Casimir bounds for Fe₁₆ as a ring of 16 with third-neighbour bonds

All 16 sites are Fe³⁺ (s = 5/2). H = Σ J Sᵢ·Sⱼ over 32 bonds (model values, cm⁻¹):
J = 50 on 1–2, 1–16, 2–3, 3–4, 4–5, 5–6, 6–7, 7–8, 8–9, 9–10, 10–11, 11–12, 12–13, 13–14, 14–15, 15–16
J = 40 on 1–4, 1–14, 2–5, 2–15, 3–6, 3–16, 4–7, 5–8, 6–9, 7–10, 8–11, 9–12, 10–13, 11–14, 12–15, 13–16
Bound E₀, the lowest of its 2.8×10¹² energies, by splitting H into solvable pieces.

Bounds, including those in the coupled state's steps, are rounded outwards (lower ones down, upper ones up). Gaps, the slack and its shares come from the printed numbers.

If H is a sum of pieces, E₀ is at least the sum of their lowest eigenvalues. S(A) sums the spins on the sites A, so S(A)² = Σ s(s+1) + 2Σ Sᵢ·Sⱼ. Two such spins of sizes a and b, coupled to c (written a ⊗ b → c), have S(A)·S(B) = [c(c+1) − a(a+1) − b(b+1)]/2. Images are under the 32 symmetries generated by (2 16)(3 15)(4 14)(5 13)(6 12)(7 11)(8 10) and (1 2 3 4 5 6 7 8 9 10 11 12 13 14 15 16).

Minimizing each bond, E₀ ≥ −16×50×(5/2)×(5/2 + 1) − 16×40×(5/2)×(5/2 + 1) = −12600. That would need S₁·S(2,4,14,16) = −4×8.75 = −35, below its minimum −27.5.

A star is a site with some of its neighbours. A linear program shares the couplings among stars:
  20 S₁·S(2,4,14,16) ≥ −20×(5/2)×(10 + 1) = −550 [16 images]
  5 S₁·S(2,16) ≥ −5×(5/2)×(5 + 1) = −75 [16 images]
Pairs in several pieces get their full J: 2×20 + 2×5 = 50 on 1–2; 2×20 = 40 on 1–4 (and pairs equivalent by symmetry). So E₀ ≥ −16×550 − 16×75 = −10000. Bicliques such as S(1,3)·S(2,4,16) gain nothing.

Any state's mean energy bounds E₀ from above. A collinear state with 2, 4, 6, 8, 10, 12, 14, 16 down satisfies every bond and gives −16×312.5 − 16×250 = −9000. In a coupled state Sᵢ acts as gᵢS(A) (projection theorem), with g = 1 at first. Joining A to B adds the energy K times the product S(A)·S(B), where K = Σ J gᵢgⱼ over the bonds between them:
  Align S(1,15) to 5: g = 1/2.
  Align S(2,4) to 5: g = 1/2.
  Align S(3,5,7,9) to 10: g = 1/4.
  Align S(8,10,12,14,16) to 25/2: g = 1/5.
  Align S(11,13) to 5: g = 1/2.
  S(8,10,12,14,16) with S(11,13), 25/2 ⊗ 5 → 15/2: product (63.75 − 168.75 − 30)/2 = −67.5, K = 4×40×(1/5)×(1/2) + 4×50×(1/5)×(1/2) = 36, energy −2430; g scales by (168.75 − 67.5)/63.75 = 27/17 and −10/17.
  S(2,4) with S(8,10…14,16), 5 ⊗ 15/2 → 25/2: product (168.75 − 30 − 63.75)/2 = 37.5, K = 0, energy 0; g scales by (30 + 37.5)/168.75 = 2/5 and 3/5.
  S(1,15) with S(2,4,8,10…14,16), 5 ⊗ 25/2 → 15/2: product (63.75 − 30 − 168.75)/2 = −67.5, K = 50×(1/5)×(1/2) + 2×40×(1/5)×(1/2) + 2×40×(81/425)×(1/2) + 3×50×(81/425)×(1/2) = 2968/85, energy −40068/17; g scales by (30 − 67.5)/63.75 = −10/17 and 27/17.
  S(1,2,4,8,10…16) with S₆, 15/2 ⊗ 5/2 → 10: product (110 − 63.75 − 8.75)/2 = 18.75, K = 0, energy 0; g scales by (63.75 + 18.75)/110 = 3/4 and 1/4.
  S(1,2,4,6,8,10…16) with S(3,5,7,9), 10 ⊗ 10 → 0: product (0 − 110 − 110)/2 = −110, K > 42.5429, energy < −4679.7.
So E₀ ≤ −2430 − 40068/17 − 4679.7 < −9466.6, with S = 0.

method | certified E₀ | relative gap to −9722.1
32 bonds | ≥ −12600.0 | 30%
+ 176 stars | ≥ −10000.0 | 2.9%
+ 48 bicliques | ≥ −10000.0 | 2.9%
+ mixtures of S(A)², S(B)², S(A)·S(B) on pairs, ≤ 6 connected sites, stars or bicliques (<0.1 s) | ≥ −10000.0 | 2.9%
SDP, ⟨O†O⟩ ≥ 0 for O linear in the spins (8 moments, <0.1 s) | ≥ −12600.1 | 30%
SDP, O quadratic (284 moments, 0.3 s) | ≥ −9731.2 | 0.094%
collinear | ≤ −9000.0 | 7.4%
coupled | ≤ −9466.6 | 2.6%
matrix-product state (80 multiplets kept, S = 0, 7 s) | ≤ −9722.1 | 0

Uncertified ⟨Sᵢ·Sⱼ⟩, averaged over images, in the matrix-product state (coupled state in brackets): −6.86 (−6.57) on 1–2, −6.61 (−6.57) on 1–4. The last split's slack, −9722.1 + 10000 = 277.9, divides among its pieces by how far their means in that state (from unrounded correlations) exceed their minima:
piece | mean | minimum | share with images
20 S₁·S(2,4,14,16) | −539 | −550 | 63%
5 S₁·S(2,16) | −68.6 | −75 | 37%